Magnetization curves of an Ising model on the tetragonal lattice of chains, with J₁, J₂, J₃, J₃′ and J₄

The infinite tetragonal lattice of chains consists of the integer points (x, y, z), with metric R² = 3x² + 3y² + z². Each site has a spin σ = ±1, and H = Σ J σᵢσⱼ, counting each pair once, with couplings labelled by symmetry class.

class | R² | example | pairs per site
1 | 1 | (0,0,0) to (0,0,1) | 1
2 | 3 | (0,0,0) to (1,0,0) | 2
3 | 4 | (0,0,0) to (1,0,1), Δz = ±1 | 4
3′ | 4 | (0,0,0) to (0,0,2), Δz = ±2 | 1
4 | 6 | (0,0,0) to (1,1,0) | 2

Bound the least energy per site E₀ at each magnetization M from 0 to 1, for (J₁, J₂, J₃, J₃′, J₄) = (10, −2, 1, 6, 3), (8, 4, 5, 7, −8), (4, 3, 4, −3, 1), (20, 3, 3, 2, 3) and (12, 1, 4, 1, 2).

With spatial averages M = ⟨σ⟩ and C = ⟨σᵢσⱼ⟩, the energy per site is E = J₁C₁ + 2J₂C₂ + 4J₃C₃ + J₃′C₃′ + 2J₄C₄. An inequality that holds in every state of a small cluster can be averaged over all the cluster's symmetry images. That makes it a linear constraint on these moments in any configuration, periodic or not. Below, a, b, c, … are the values on a cluster's sites, in order, and brackets give the classes of their pairs. Coexisting domains of two structures attain the chord between their points (M, E). Kanamori's method proves a chord to be E₀ by writing E minus the chord as a sum of nonnegative terms.

For (10, −2, 1, 6, 3), E = 10C₁ − 4C₂ + 4C₃ + 6C₃′ + 6C₄. A search of periodic cells suggests these structures, with moments (M, C₁, C₂, C₃, C₃′, C₄):
I: σ = −1 only where 2y + z ≡ 0, 1 mod 4 (4-site cell); (0, 0, 0, 0, −1, −1); E = −12
II: σ = −1 only where y − z ≡ 0 mod 3 (3-site cell); (1/3, −1/3, 1/3, 0, −1/3, −1/3); E = −26/3
III: σ = −1 only where 2y + z ≡ 0 mod 4 (4-site cell); (1/2, 0, 1/2, 0, 0, 0); E = −2
IV: σ = +1 everywhere; (1, 1, 1, 1, 1, 1); E = 22

On the pair a (0,0,0), b (1,1,0) [in class 4], L₁ = ⟨(1−a)(1−b)⟩ = 1 − 2M + C₄ ≥ 0.
On (0,0,0), (0,0,2) [in class 3′], L₂ = ⟨(1−a)(1−b)⟩ = 1 − 2M + C₃′ ≥ 0.
On the right triangle a (0,0,0), b (1,0,0), c (0,1,0) [ab, ac in class 2; bc in 4], ⟨(b+c−a)²⟩ = 3 − 4C₂ + 2C₄ ≥ 1, as the sum is odd, so L₃ = 1 − 2C₂ + C₄ ≥ 0.
On (0,0,0), (0,0,1), (0,0,2) [ab, bc in 1; ac in 3′], (a+b+c)² ≥ 1 gives L₄ = 1 + 2C₁ + C₃′ ≥ 0.
On the tetrahedron a (0,0,0), b (1,1,0), c (1,0,1), d (0,1,1) [ac, ad, bc, bd in 3; ab, cd in 4], ⟨(a+b+c+d−1)²⟩ = 5 − 8M + 8C₃ + 4C₄ ≥ 1, so L₅ = 1 − 2M + 2C₃ + C₄ ≥ 0.
Chord I–II is exact, as E − (10M − 12) = 2L₁ + L₂ + 2L₃ + 5L₄ + 2L₅ ≥ 0.
On (0,0,0), (0,0,1) [in class 1], L₆ = ⟨(1−a)(1−b)⟩ = 1 − 2M + C₁ ≥ 0.
Chord II–III is exact, as E − (40M − 22) = 2L₁ + 6L₂ + 2L₃ + 2L₅ + 10L₆ ≥ 0.
On (0,0,0), (1,0,1) [in class 3], L₇ = ⟨(1−a)(1−b)⟩ = 1 − 2M + C₃ ≥ 0.
Chord III–IV is exact, as E − (48M − 26) = 4L₁ + 6L₂ + 2L₃ + 10L₆ + 4L₇ ≥ 0.

So in a field, with energy E − hM, M = 0 for 0 < h < 10, M = 1/3 for 10 < h < 40, M = 1/2 for 40 < h < 48 and M = 1 for h > 48. A linear program at fixed M also bounds E₀, starting from the range that the one-site moment leaves each term alone (Fréchet's inequalities). The table gives its bound at the M of I, II and III as larger clusters are admitted, and the worst gap there, relative to the 12 by which I beats a random arrangement with the same M, which has E = 0.

M | 0 | 1/3 | 1/2 | gap
each term alone (Fréchet) | −30 | −38/3 | −4 | 150%
plus L on ≤ 3 sites | −16 | −10 | −2 | 33%
plus L on ≤ 4 sites | −12 | −26/3 | −2 | 0

For (8, 4, 5, 7, −8), E = 8C₁ + 8C₂ + 20C₃ + 7C₃′ − 16C₄. The candidates are:
V: σ = −1 only where 2x + 2y + z ≡ 0, 1 mod 4 (4-site cell); (0, 0, −1, 0, −1, 1); E = −31
VI: σ = −1 only where 3x + 3y + z ≡ 0, 1 mod 6 (6-site cell); (1/3, 1/3, −1/3, −1/3, −1/3, 1); E = −25
VII: σ = −1 only where 2x + 2y + z ≡ 0 mod 4 (4-site cell); (1/2, 0, 0, 0, 0, 1); E = −16
IV: M = 1, E = 27

On (0,0,0), (1,0,1), (0,0,2) [ab, bc in 3; ac in 3′], (a+b+c)² ≥ 1 gives L₈ = 1 + 2C₃ + C₃′ ≥ 0.
On the rectangle a (0,0,0), b (1,0,0), c (0,0,1), d (1,0,1) [ac, bd in 1; ab, cd in 2; ad, bc in 3], ⟨(a+b+c+d−1)²⟩ = 5 − 8M + 4C₁ + 4C₂ + 4C₃ ≥ 1, so L₉ = 1 − 2M + C₁ + C₂ + C₃ ≥ 0.
Chord V–VI is exact, as E − (18M − 31) = L₂ + 6L₈ + 8L₉ + 16(1 − C₄) ≥ 0.
Chord VI–VII is exact, as E − (54M − 43) = 7L₂ + 12L₇ + 8L₉ + 16(1 − C₄) ≥ 0.
On (0,0,0), (1,0,0) [in class 2], L₁₀ = ⟨(1−a)(1−b)⟩ = 1 − 2M + C₂ ≥ 0.
Chord VII–IV is exact, as E − (86M − 59) = 7L₂ + 8L₆ + 20L₇ + 8L₁₀ + 16(1 − C₄) ≥ 0.
So M = 0 for 0 < h < 18, M = 1/3 for 18 < h < 54, M = 1/2 for 54 < h < 86 and M = 1 for h > 86. At M = 0 the linear program's bound, with Fréchet's inequalities always kept, drops from −31 to −43 without L₈ and −45 without L₉. No other single L matters there.

For (4, 3, 4, −3, 1), E = 4C₁ + 6C₂ + 16C₃ − 3C₃′ + 2C₄. The candidates are:
VIII: σ = −1 only where x + y ≡ 0 mod 2 (2-site cell); (0, 1, −1, −1, 1, 1); E = −19
IX: σ = −1 only at (0,0,0), with periods (0,0,2), (1,1,1), (1,−1,1) (4-site cell); (1/2, 0, 0, 0, 1, 0); E = −3
IV: M = 1, E = 25

Chord VIII–IX is exact, as E − (32M − 19) = 2L₅ + 8L₇ + 4L₉ + 2L₁₀ + 3(1 − C₃′) ≥ 0.
Chord IX–IV is exact, as E − (56M − 31) = 2L₁ + 4L₆ + 16L₇ + 6L₁₀ + 3(1 − C₃′) ≥ 0.
So M = 0 for 0 < h < 32, M = 1/2 for 32 < h < 56 and M = 1 for h > 56. At M = 0 the linear program's bound drops from −19 to −23 without L₅ and −27 without L₉. No other single L matters there.

For (20, 3, 3, 2, 3), E = 20C₁ + 6C₂ + 12C₃ + 2C₃′ + 6C₄. The candidates are:
X: σ = −1 only where y + z ≡ 0 mod 2 (2-site cell); (0, −1, 0, 0, 1, −1); E = −24
XI: σ = −1 only at (0,0,0), (1,0,0), (0,1,1), (1,0,2), (1,1,2), (0,0,3), with periods (2,0,0), (0,2,0), (1,1,4) (16-site cell); (1/4, −1/2, 0, 0, 0, −1/2); E = −13
IX: M = 1/2, E = 2
XII: σ = −1 only where 2x + 3y − z ≡ 0 mod 6 (6-site cell); (2/3, 1/3, 1/3, 1/3, 1/3, 1/3); E = 46/3
IV: M = 1, E = 46

Chord X–XI is exact, as E − (44M − 24) = 3L₁ + 2L₄ + 3L₅ + 10L₆ + 6L₉ ≥ 0.
On a (0,0,−1), b (0,0,0), c (1,0,0), d (0,1,0), e (0,0,1) [ab, be in 1; bc, bd in 2; ac, ad, ce, de in 3; ae in 3′; cd in 4], ⟨(a+b+c+d+e−2)²⟩ = 9 − 20M + 4C₁ + 4C₂ + 8C₃ + 2C₃′ + 2C₄ ≥ 1, so L₁₁ = 4 − 10M + 2C₁ + 2C₂ + 4C₃ + C₃′ + C₄ ≥ 0.
Chord XI–IX is exact, as E − (60M − 28) = 3L₁ + L₅ + 14L₆ + 2L₉ + 2L₁₁ ≥ 0.
On a (0,0,0), b (1,0,0), c (0,1,0), d (1,1,0), e (0,0,1), f (1,0,1), g (0,1,1), k (1,1,1), l (0,0,2), add these lines, whose means follow the arrows:
  −2l − 3k − 5(a + b + c + d + e + f + g) → −40M
  ae + bf + cg + dk → 4C₁
  ab + ac + bd + cd + ef + eg → 6C₂
  af + ag + be + bk + ce + ck + df + dg + fl + gl → 10C₃
  2al → 2C₃′
  ad + bc + ek + fg → 4C₄
  bg + cf + de − ak − 2kl → 0, in a further class 5′, with R² = 7
Over 2⁹ states the least sum is −18, so L₁₂ = 9 − 20M + 2C₁ + 3C₂ + 5C₃ + C₃′ + 2C₄ ≥ 0.
Chord IX–XII is exact, as E − (80M − 38) = 2L₁ + 16L₆ + 2L₇ + 2L₁₂ ≥ 0.
Chord XII–IV is exact, as E − (92M − 46) = 6L₁ + 2L₂ + 20L₆ + 12L₇ + 6L₁₀ ≥ 0.
So M = 0 for 0 < h < 44, M = 1/4 for 44 < h < 60, M = 1/2 for 60 < h < 80, M = 2/3 for 80 < h < 92 and M = 1 for h > 92. At M = 0 the linear program's bound drops from −24 to −28 without L₄ and −30 without L₉. No other single L matters there.

For (12, 1, 4, 1, 2), E = 12C₁ + 2C₂ + 16C₃ + C₃′ + 4C₄. The candidates are:
XIII: σ = −1 only where z ≡ 0 mod 2 (2-site cell); (0, −1, 1, −1, 1, 1); E = −21
XIV: σ = −1 only at (0,0,0), (1,0,0), (0,1,0), with periods (1,1,2), (1,−1,2), (−1,1,2) (8-site cell); (1/4, −1/2, 1/2, −1/2, 1/2, 1/2); E = −21/2
IX: M = 1/2, E = 1
XII: M = 2/3, E = 35/3
IV: M = 1, E = 35

On the tetrahedron a (0,0,−1), b (1,0,0), c (0,1,0), d (0,0,1) [ab, ac, bd, cd in 3; ad in 3′; bc in 4], ⟨(a+b+c+d−1)²⟩ = 5 − 8M + 8C₃ + 2C₃′ + 2C₄ ≥ 1, so L₁₃ = 2 − 4M + 4C₃ + C₃′ + C₄ ≥ 0.
Chord XIII–XIV is exact, as E − (42M − 21) = 3L₅ + 10L₆ + 4L₇ + 2L₉ + L₁₃ ≥ 0.
On a cluster of 9 sites, optimized weights (not listed), checked on all 2⁹ states, give L₁₄ = 7 − 16M + 3C₁ + 2C₂ + 8C₃ + C₃′ + 2C₄ ≥ 0.
Chord XIV–IX is exact, as E − (46M − 22) = 2L₅ + 9L₆ + 4L₇ + L₁₄ ≥ 0.
On the sites of L₁₂, add:
  −5(b + c + d + e + l) − 7(a + f + g) → −46M
  ae + bf + cg + dk + el → 5C₁
  ab + ac + bd + cd + ef + eg − (fk + gk) → 4C₂
  2(af + ag + fl + gl) + be + bk + ce + ck + df + dg → 14C₃
  2al → 2C₃′
  2fg + ad + bc → 4C₄
  bg + cf + de − ak − 2kl → 0, in class 5′
Over 2⁹ states the least sum is −21, so L₁₅ = 21 − 46M + 5C₁ + 4C₂ + 14C₃ + 2C₃′ + 4C₄ ≥ 0.
Chord IX–XII is exact, as E − (64M − 31) = 2L₁ + (19/2)L₆ + 9L₇ + (1/2)L₁₅ ≥ 0.
Chord XII–IV is exact, as E − (70M − 35) = 4L₁ + L₂ + 12L₆ + 16L₇ + 2L₁₀ ≥ 0.
So M = 0 for 0 < h < 42, M = 1/4 for 42 < h < 46, M = 1/2 for 46 < h < 64, M = 2/3 for 64 < h < 70 and M = 1 for h > 70. At M = 0 the linear program's bound drops from −21 to −22 without L₉. No other single L matters there.

The searches whose results were kept took 0.6 s, with candidate clusters and inequalities already listed.